Relaxation rate of a birth–death process with stimulated and spontaneous emission

A count n = 0, 1, 2, … rises by one at rate b(n) = 2(n + 1) (stimulated and spontaneous emission) and falls by one at rate d(n) = 0.1n(n − 1)(n − 2) + 8n/(n + 5) (three-body loss + Michaelis–Menten removal). Bound the generator's gap Δ, with no cut-off on n.

Bounds are rounded outwards (lower ones down, upper ones up), and the constant B in Hardy's inequality is rounded up. Percentages come from the printed bounds.

For any observable f, the differences f(n+1) − f(n) decay under a tridiagonal matrix whose row n is −d(n), a(n) = b(n) + d(n+1), −b(n+1). Constants drop out, so its lowest level is Δ. A positive trial vector with successive ratios v(n) gives Chen's Barta-type bound Δ ≥ inf κ(n), κ = a(n) − d(n)/v(n−1) − b(n+1)v(n).
With v = 1, κ = (3n⁴ + 30n³ + 37n² − 310n − 200)/[10(n + 5)(n + 6)], and runs −2/3, −22/21, −24/35, 16/45, 92/45, 48/11, …. Its least value is at n = 1, and gives no bound.

From π(n+1)/π(n) = b(n)/d(n+1), the equilibrium π runs 0.034, 0.051, 0.090, 0.149, 0.201, 0.201, 0.147, 0.080, 0.033, 0.011, 0.0028, …, with median 4. Hardy's inequality gives Δ ≥ 1/(4B), where B is the largest product of a tail's probability and the resistance Σ1/(πb) between it and the median. From the unrounded π, the largest on each side are 0.03412 × 22.24 for n ≤ 0 and 0.2749 × 0.9143 for n ≥ 6. So Δ ≥ 1/(4 × 0.759) ≥ 0.329.

To force κ ≥ x, take p(n) = b(n+1)v(n) from the pivots p(n) = a(n) − x − b(n)d(n)/p(n−1):
n | b | d | a | p at x = 1.11, rounded down | at 1.12, up
0 | 2 | 0 | 10/3 | 2.223 | 2.214
1 | 4 | 4/3 | 44/7 | 2.776 | 2.757
2 | 6 | 16/7 | 9.6 | 3.549 | 3.506
3 | 8 | 3.6 | 628/45 | 4.73 | 4.622
4 | 10 | 268/45 | 20 | 6.298 | 5.995
5 | 12 | 10 | 312/11 | 8.199 | 7.227
6 | 14 | 180/11 | 119/3 | 10.61 | 6.848
7 | 16 | 77/3 | 3544/65 | 14.7 | −6.565
8 | 18 | 2504/65 | 2574/35 | 25.26 | –
9 | 20 | 1944/35 | 292/3 | – | –
As p(8) ≥ b(9), continue with v = 1. Then κ(9 + j) − 1.11 ≥ (30j⁴ + 1380j³ + 22939j² + 160721j + 392290)/[100(j + 14)(j + 15)] ≥ 0, so Δ ≥ 1.11. The pivot −6.565 shows that a finite block has a level at or below 1.12, so Δ ≤ 1.12.

The same two tests, with x optimized:
pivots kept | tail v | Δ ≥ | Δ ≤ | width over the best upper bound | seconds
2 | 1 | none | 2.07 | – | 0.1
3 | 1 | none | 1.57 | – | 0.1
5 | 1 | 0.579 | 1.22 | 58% | 0.1
7 | 1 | 1.086 | 1.130 | 4.0% | 0.1
9 | 1 | 1.11166 | 1.1140 | 0.21% | 0.1
10 | 1 | 1.11245 | 1.11290 | 0.040% | 0.1
12 | 1 | 1.11261 | 1.11263 | 0.0018% | 0.1

So 1.11261 ≤ Δ ≤ 1.11263, a width of 0.0018% of the upper bound. Hardy reaches 30% of that bound. The test function n has ⟨b⟩/Var n ≈ 10.65/3.859, about 2.48 times that bound (uncertified).